Proving the ground-state spin of a ligand-bridged pair of ions of spin 1/2 and 1, with an extra electron as the hopping varies

The cluster has four orbitals and six electrons, with model parameters in eV:
- ion A: orbital d₁ at ε = −2; U = 4
- ligand L: orbital p at ε = 0; no interaction
- ion B: orbitals d₁ and d₂ at ε = −4.8; U = 4, J = 0.6
Each atom has Σ εᵢnᵢ + U Σ nᵢ↑nᵢ↓, plus Kanamori's (U − 5J/2)nᵢnⱼ − 2J Sᵢ·Sⱼ + J(c†ᵢ↑c†ᵢ↓cⱼ↓cⱼ↑ + h.c.) for each pair of its orbitals. The hopping −t Σσ (c†ᵢσ cⱼσ + h.c.) has t = 1.5 for A(d₁)–L(p) and B(d₁)–L(p).

Let H(λ) be this Hamiltonian with every hopping multiplied by λ. E(S) is the finite model's lowest energy with six electrons and total spin S. Which spin is lowest at each point of 0.2 ≤ λ ≤ 0.8?

Lower bounds are rounded down, intervals where the spin is proved are rounded inwards, and those that contain a crossing outwards. Percentages come from the printed intervals.

Values on a grid prove nothing in between, but each E is a minimum of functions linear in λ, and so is concave. It therefore lies above the chord through any two lower bounds, between their points, and below the straight line ⟨H(λ)⟩ of any one trial state, whose slope is that state's hopping energy per unit λ. The lower bounds below come from verified Cholesky factorizations (the numbers of multiplets are 10 for S = 0 and six for S = 1; 0.06 s in all), and the lines from the lowest state at each point, rounded upwards.

λ | E(0) ≥ | line above E(0) | E(1) ≥ | line above E(1)
0.2 | −7.4686 | −7.3273 − 0.7062λ | −7.4863 | −7.3205 − 0.8285λ
0.3 | −7.5597 | −7.223 − 1.1218λ | −7.5854 | −7.2436 − 1.1389λ
0.4 | −7.6942 | −7.0658 − 1.5706λ | −7.7115 | −7.1624 − 1.3724λ
0.45 | −7.7783 | −6.9707 − 1.7945λ | −7.7825 | −7.1233 − 1.4647λ
0.462 | −7.8002 | −6.9467 − 1.8471λ | −7.8002 | −7.1141 − 1.4848λ
0.5 | −7.8735 | −6.8685 − 2.0097λ | −7.8578 | −7.0859 − 1.5434λ
0.8 | −8.6341 | −6.2682 − 2.9571λ | −8.3698 | −6.9076 − 1.8276λ

The lines above E(0) from λ = 0.5 and 0.8 meet at λ ≈ 0.63363, at a height of −8.1419. The rival chord, under E(1), is at −8.0859 there and clears both ends too, so S = 0 on that whole interval. Between λ = 0.5 and 0.462, the chord under E(1) minus the line −6.8685 − 2.0097λ above E(0) goes from 0.01555 to −0.0032186, which gives S = 0 from 0.5 down to 0.469. The points were chosen one at a time, each near the middle of a long stretch that was still open. Using every interval's chords and the lines from its two ends, they decide this much:

point added | proved | share of the range left open
0.2 and 0.8 | S = 1 on (0.2, 0.215); S = 0 on (0.623, 0.8) | 68%
0.5 | S = 1 on (0.2, 0.233); S = 0 on (0.48, 0.8) | 41%
0.4 | S = 1 on (0.2, 0.258) and (0.33, 0.44); S = 0 on (0.472, 0.8) | 17%
0.3 | S = 1 on (0.2, 0.44); S = 0 on (0.472, 0.8) | 5.3%
0.45 | S = 1 on (0.2, 0.459); S = 0 on (0.465, 0.8) | 1.0%
0.462 | S = 1 on (0.2, 0.4616); S = 0 on (0.4625, 0.8) | 0.15%

The triplet and the singlet cross somewhere in 0.4616 ≤ λ ≤ 0.4625. At λ = 0.462 their lines' slopes are −1.4848 and −1.8471, so raising λ favours the singlet.